How low can the lattice energy of rigid-ion Ag₂MoS₄ be, over all crystal structures?

Ions are modelled as classical hard spheres with central point charges: Ag⁺ of radius 1.15 Å, Mo⁶⁺ of radius 0.45 Å and S²⁻ of radius 1.85 Å. Two ions that don't overlap have the energy Z_i Z_j/r, with r in Å, so the unit is e²/(4πε₀ Å), about 14.4 eV. The radii only define a model, which needn't reproduce a real compound. Bound E₀, the infimum of the Ewald energy per formula unit over all periodic arrangements with the composition Ag₂MoS₄, at any density and with any cell.

Bounds are rounded outwards (lower ones down, upper ones up), and the separate crystals' energies up. Gaps come from the printed bounds, as does the final percentage saved, which is rounded up.

Onsager spreads each charge over its ion's surface. By Newton's theorem no pair energy changes, and the total with the self-energies Z²/(2R) is a nonnegative field energy. So E₀ ≥ −(2/1.15 + 36/0.45 + 16/1.85)/2 ≈ −(1.7391 + 80 + 8.6486)/2 ≥ −45.2. Shells of like sign may overlap, since that only lowers their repulsion. So the cations' shells can grow by δ if the anions' shrink by δ. The best δ solves 2/(1.15 + δ)² + 36/(0.45 + δ)² = 16/(1.85 − δ)², and δ = 0.94 gives E₀ ≥ −(2/2.09 + 36/1.39 + 16/0.91)/2 ≈ −(0.9569 + 25.8993 + 17.5824)/2 ≥ −22.22.

The contact distances are Ag–Ag 2.3, Ag–Mo 1.6, Ag–S 3, Mo–Mo 0.9, Mo–S 2.3, S–S 3.7, and the radius ratios are 0.62 and 0.24. Each structure type (or its antitype) below has its free parameters tuned within a range and is shrunk until ions touch. Only the nearest shells are listed.
type | S around Ag | S around Mo | touching, to 0.5% | volume (Å³) | E, at most
spinel | 6 at 3.01, 6 at 4.94 | 4 at 2.30, 12 at 4.76 | Ag–S, Mo–S | 192 | −15.78
K₂NiF₄ (c/a = 2.8) | 1 at 3.05, 4 at 4.00 | 2 at 2.30, 4 at 2.90 | Mo–S, S–S | 272 | −15.14
The first is Fd-3m (origin choice 1) with a = 11.55, Mo at (0, 0, 0), Ag at (5/8, 5/8, 5/8), S at (0.365, 0.365, 0.365). Separate crystals, Ag₂S (fluorite type, −1.679) + MoS₃ (ReO₃ type, −13.689), give −15.36.
The spinel type lies 6.44 above the better smearing bound. Overlapping shells account (from unrounded values) for under 0.1% (Ag–Ag), and field energy for the rest.

More generally, replace each pair energy by a smooth h_ij(r) that is no larger beyond contact. If the matrix of Fourier transforms ĥ_ij(k) is positive semidefinite, the sum of h over all pairs and self-pairs is a sum of squares over k, so E₀ ≥ −[2h_AgAg(0) + h_MoMo(0) + 4h_SS(0)]/2. A semidefinite program takes h_ij as a Gaussian-smoothed pair energy plus a polynomial in r² times a Gaussian, and interval arithmetic verifies it. Its dual is the relaxed optimum, a set of neighbour shells (uncertified, and counted only above 0.02 neighbours) that no crystal need have. Gaps are relative to the best lattice energy found.
method | S touching Ag | S touching Mo | h_AgAg(0), h_MoMo(0), h_SS(0) | lower bound | gap | seconds (per Gaussian width)
ionic radii | – | – | 0.870, 80.000, 2.162 | −45.2 | 186% | –
shifted radii | – | – | 0.478, 25.899, 4.396 | −22.22 | 41% | –
degree 3 | 0.45 | 6.89 | 0.372, 17.776, 4.332 | −17.93 | 14% | 0.8
degree 7 | 1.01 | 6.39 | 0.374, 18.116, 4.068 | −17.57 | 11% | 2.3
degree 15 | 1.03 | 6.31 | 0.371, 18.020, 4.073 | −17.53 | 11% | 4.9
degree 23 | 1.03 | 6.31 | 0.371, 18.018, 4.073 | −17.53 | 11% | 11
So −17.53 ≤ E₀ ≤ −15.78.

nearest shells | relaxed optimum | spinel type
Ag around Ag | 6.88 at 7.29, 5.23 at 9.60 | 6 at 4.08, 12 at 7.07
Mo around Ag | 1.02 at 5.28, 0.17 at 6.54 | 6 at 4.79, 8 at 7.50
S around Ag | 1.03 at 3.00, 3.88 at 5.75 | 6 at 3.01, 6 at 4.94
Mo around Mo | 6.67 at 4.63, 8.31 at 5.78 | 4 at 5.00, 12 at 8.16
S around Mo | 6.31 at 2.30, 30.5 at 5.07 | 4 at 2.30, 12 at 4.76
S around S | 12 at 3.70, 15.7 at 5.76 | 3 at 3.76, 6 at 4.09
Without the hard cores between like charges, the bound falls to −19.93, and the optimum has S–S pairs at 2.44.

So forming Ag₂MoS₄ from the separate crystals above can save at most 15% of their lattice energy.